Temple–Kato bounds from the top down for a hindered plane rotor

(a) A plane rotor has H = −d²/dθ² + V with V = (1/2) cos θ + (1/20) cos 3θ, on 2π-periodic functions and in units of its rotational constant. E₀ < E₁ < … are its levels among states even in θ. Starting from a crude lower bound on E₂, enclose E₁ and then E₀.
(b) As in (a), with V = (1/2) cos θ + (1/2) cos 3θ.

Bounds are rounded outwards (lower ones down, upper ones up), and energy variances are rounded up. Gaps and percentages come from the rounded numbers as printed.

(a) With c = cos θ ∈ [−1, 1], V = c³/5 + 7c/20.

Without V, level n is n². Since
  V + 11/20 = c³/5 + 7c/20 + 11/20 = (c + 1)[(1/5)(c − 1/2)² + 1/2] ≥ 0
min–max gives E₂ ≥ 4 − 11/20 = 69/20 > 10/3.

Write η for a state's mean energy and σ² for its variance. For χ = 7/20 + c − c²/5, (H − 1)χ = −c⁵/25 + c⁴/5 − c²/4 + 49c/400 + 1/20. Averaging over the normalized measure, ⟨cⁿ⁺²⟩/⟨cⁿ⟩ = (n + 1)/(n + 2) and odd moments vanish, so ⟨c²⟩ = 1/2, ⟨c⁴⟩ = 3/8, ⟨c⁶⟩ = 5/16, ⟨c⁸⟩ = 35/128 and ⟨c¹⁰⟩ = 63/256. Then
  ‖χ‖² = ⟨c⁴/25 − 2c³/5 + 43c²/50 + 7c/10 + 49/400⟩ = 3/200 + 43/100 + 49/400 = 227/400
  (χ, (H − 1)χ) = ⟨c⁷/125 − 2c⁶/25 + 93c⁵/500 + 3c⁴/25 − 549c³/2000 + c²/40 + 743c/8000 + 7/400⟩ = −1/40 + 9/200 + 1/80 + 7/400 = 1/20
  ‖(H − 1)χ‖² = ⟨c¹⁰/625 − 2c⁹/125 + c⁸/25 + c⁷/50 − 549c⁶/5000 + 9c⁵/200 + 33c⁴/400 − 49c³/800 − 1599c²/160000 + 49c/4000 + 1/400⟩ = 63/160000 + 7/640 − 549/16000 + 99/3200 − 1599/320000 + 1/400 = 1747/320000
so η₁ = 1 + (1/20)/(227/400) = 247/227 and σ₁² = (1747/320000)/(227/400) − (20/227)² < 0.00186. As (H − E₁)(H − 10/3) ≥ 0, E₁ ≥ 247/227 − 0.00186/(10/3 − 247/227) > 1.08727.

Now E₁ ≥ 13/12 serves in Temple's inequality for the lowest level. For ψ = 1 − c/2 + c²/12, Hψ = c⁵/60 − c⁴/10 + 11c³/48 + 19c²/120 − 3c/20 − 1/6. With the same moments,
  ‖ψ‖² = ⟨c⁴/144 − c³/12 + 5c²/12 − c + 1⟩ = 1/384 + 5/24 + 1 = 155/128
  (ψ, Hψ) = ⟨c⁷/720 − c⁶/60 + 247c⁵/2880 − 29c⁴/144 + 11c³/80 + 79c²/360 − c/15 − 1/6⟩ = −1/192 − 29/384 + 79/720 − 1/6 = −793/5760
  ‖Hψ‖² = ⟨c¹⁰/3600 − c⁹/300 + 127c⁸/7200 − 73c⁷/1800 + 913c⁶/57600 + 1397c⁵/14400 − 149c⁴/14400 − 223c³/1800 − 109c²/3600 + c/20 + 1/36⟩ = 7/102400 + 889/184320 + 913/184320 − 149/38400 − 109/7200 + 1/36 = 381/20480
so η = (−793/5760)/(155/128) = −793/6975 and σ² = (381/20480)/(155/128) − (793/6975)² < 0.00244. Thus E₀ ≥ −793/6975 − 0.00244/(13/12 + 793/6975) > −0.11574.

Since E₀ ≤ −793/6975, also (H + 793/6975)(H − E₁) ≥ 0, and χ gives Kato's E₁ ≤ 247/227 + 0.00186/(247/227 + 793/6975) < 1.08966.

So −0.11574 ≤ E₀ ≤ −0.11369, a gap of 0.47% of the zero-point energy (0.436). Numerically (uncertified) E₀ ≈ −0.114252. On the same scale the lower bound misses it by 0.34%, and the upper by 0.13%. The interval 1.08727 ≤ E₁ ≤ 1.08966, around the numerical 1.088769, is 0.20% of the numerical spacing. Note that η₁ ≈ 1.088106 lies below E₁, so it is no upper bound.

(b) With c = cos θ ∈ [−1, 1], V = 2c³ − c.

Without V, level n is n². Since
  V + 1 = 2c³ − c + 1 = (c + 1)[(c − 1)² + c²] ≥ 0
min–max gives E₂ ≥ 4 − 1 = 3.

For χ = 1/2 + c − c²/2, (H − 1)χ = −c⁵ + 2c⁴ + 3c³/2 − 5c²/2 − c/2 + 1/2. Averaging over the normalized measure, ⟨cⁿ⁺²⟩/⟨cⁿ⟩ = (n + 1)/(n + 2) and odd moments vanish, so ⟨c²⟩ = 1/2, ⟨c⁴⟩ = 3/8, ⟨c⁶⟩ = 5/16, ⟨c⁸⟩ = 35/128 and ⟨c¹⁰⟩ = 63/256. Then
  ‖χ‖² = ⟨c⁴/4 − c³ + c²/2 + c + 1/4⟩ = 3/32 + 1/4 + 1/4 = 19/32
  (χ, (H − 1)χ) = ⟨c⁷/2 − 2c⁶ + 3c⁵/4 + 15c⁴/4 − 3c³/2 − 2c² + c/4 + 1/4⟩ = −5/8 + 45/32 − 1 + 1/4 = 1/32
  ‖(H − 1)χ‖² = ⟨c¹⁰ − 4c⁹ + c⁸ + 11c⁷ − 27c⁶/4 − 21c⁵/2 + 27c⁴/4 + 4c³ − 9c²/4 − c/2 + 1/4⟩ = 63/256 + 35/128 − 135/64 + 81/32 − 9/8 + 1/4 = 17/256
so η₁ = 1 + (1/32)/(19/32) = 20/19 and σ₁² = (17/256)/(19/32) − (1/19)² = 315/2888. As (H − E₁)(H − 3) ≥ 0, E₁ ≥ 20/19 − (315/2888)/(3 − 20/19) = 295/296 > 0.996.

Now E₁ ≥ 24/25 serves in Temple's inequality for the lowest level. For ψ = 1 − c/2, Hψ = −c⁴ + 2c³ + c²/2 − 3c/2. With the same moments,
  ‖ψ‖² = ⟨c²/4 − c + 1⟩ = 1/8 + 1 = 9/8
  (ψ, Hψ) = ⟨c⁵/2 − 2c⁴ + 7c³/4 + 5c²/4 − 3c/2⟩ = −3/4 + 5/8 = −1/8
  ‖Hψ‖² = ⟨c⁸ − 4c⁷ + 3c⁶ + 5c⁵ − 23c⁴/4 − 3c³/2 + 9c²/4⟩ = 35/128 + 15/16 − 69/32 + 9/8 = 23/128
so η = (−1/8)/(9/8) = −1/9 and σ² = (23/128)/(9/8) − (1/9)² = 191/1296. Thus E₀ ≥ −1/9 − (191/1296)/(24/25 + 1/9) = −959/3856 > −0.249.

Since E₀ ≤ −1/9, also (H + 1/9)(H − E₁) ≥ 0, and χ gives Kato's E₁ ≤ 20/19 + (315/2888)/(20/19 + 1/9) = 1825/1592 < 1.147.

So −0.249 ≤ E₀ ≤ −0.111, a gap of 16% of the zero-point energy (0.868). Numerically (uncertified) E₀ ≈ −0.1317. On the same scale the lower bound misses it by 14%, and the upper by 2.4%. The interval 0.996 ≤ E₁ ≤ 1.147, around the numerical 1.0319, is 13% of the numerical spacing.